Temple and Schur bounds for Cr₅ as a 5-site fragment of the face-centred cubic lattice

All 5 sites are Cr³⁺ (s = 3/2). H = Σ J Sᵢ·Sⱼ over 5 bonds (model values, cm⁻¹):
J = 10 on 1–3, 1–4, 3–4, 4–5
J = 9 on 2–4
Bound E(S), the lowest energy of total spin S, and find the ground state's spin.

Bounds are rounded outwards (lower ones down, upper ones up), and the squared elements w and the terms of Schur's sum are rounded up. Errors and differences come from the printed numbers.

With S(…) summing spins, H is H₀ = 10 S₁·S₃ + 10 S(1,2,3,5)·S₄ plus V = −S₂·S₄. If S(1,3), S(1,3,5) and S(1,2,3,5) have spins a, b and c, H₀ has Kambe's levels ε = 5 a(a+1) − 5 c(c+1) + 5 S(S+1) − 56.25. Also −S₂·S₄ ≥ −(3/2)×(3/2) = −2.25.

By Weyl, a sector's nth level is at least its nth ε − 2.25; ρ is this bound for n = 2. Its first Kambe state has ⟨H⟩ = η ≥ E, where each bond of V adds J × projection factors × the dot product of the groups it joins. V's squared elements w to other states follow from 6j symbols, and only nonzero ones are listed. Temple gives E ≥ η − Σw/(ρ − η) if η < ρ. The Schur complement gives E ≥ L if L < ρ and Σ w/(ε − 2.25 − L) ≤ η − L.

S = 5/2, 36 multiplets: (a, b, c) = (1, 5/2, 4) at ε = −102.5, (2, 5/2, 4) at −82.5, (2, 7/2, 4) at −82.5, (0, 3/2, 3) at −72.5, …
  η = −102.5 − 1×(3/8)×(−15/2) = −99.6875, and ρ = −84.75.
  To (1, 5/2, 3) at −62.5: w < 1.131
  Temple: E ≥ −99.6875 − 1.131/14.9375 ≥ −99.7633.
  Schur: L = −99.7199 works, as 1.131/34.9699 ≤ 0.03235 ≤ 0.0324.

S = 7/2, 30 multiplets: (a, b, c) = (2, 7/2, 5) at ε = −97.5, (1, 5/2, 4) at −67.5, (3, 7/2, 5) at −67.5, (3, 9/2, 5) at −67.5, …
  η = −97.5 − 1×(3/10)×(−9) = −94.8, and ρ = −69.75.
  To (2, 7/2, 4) at −47.5: w = 539/400 = 1.3475
  Temple: E ≥ −94.8 − 1.3475/25.05 ≥ −94.8538.
  Schur: L = −94.8299 works, as 1.3475/45.0799 ≤ 0.0299 ≤ 0.0299.

S = 3/2, 34 multiplets: (a, b, c) = (0, 3/2, 3) at ε = −97.5, (1, 3/2, 3) at −87.5, (1, 5/2, 3) at −87.5, (0, 3/2, 2) at −67.5, …
  η = −97.5 − 1×(1/2)×(−6) = −94.5, and ρ = −89.75.
  To (0, 3/2, 2) at −67.5: w = 63/80 = 0.7875
  Temple: E ≥ −94.5 − 0.7875/4.75 ≥ −94.6658.
  Schur: L = −94.5318 works, as 0.7875/24.7818 ≤ 0.03178 ≤ 0.0318.

Diagonalization certifies −99.717090 ≤ E(5/2) ≤ −99.717089. Errors from that upper end, relative to η − E ≈ −99.6875 + 99.717089 = 0.029589, with Schur and Ritz keeping the lowest Kambe states exactly:
  Weyl: ≥ −104.75 (17009%)
  Temple: ≥ −99.7633 (156%)
  1 to 3 states: ≥ −99.7199 (9.5%), ≤ −99.6875 (100%)
  6 states: ≥ −99.717092 (0.010%), ≤ −99.717052 (0.13%)
Second-order perturbation theory, −99.6875 − 1.131/40 ≈ −99.7158, is too high by 4.4% of η − E.

For other spins Weyl gives E(1/2) ≥ −84.75 from (0, 3/2, 2), E(9/2) ≥ −84.75 from (3, 9/2, 6), E(11/2) ≥ −29.75 from (3, 9/2, 6), and no less for the rest. So S = 5/2 is lowest, by between −94.8299 + 99.717089 = 4.887189 and −94.8 + 99.71709 = 4.91709 cm⁻¹.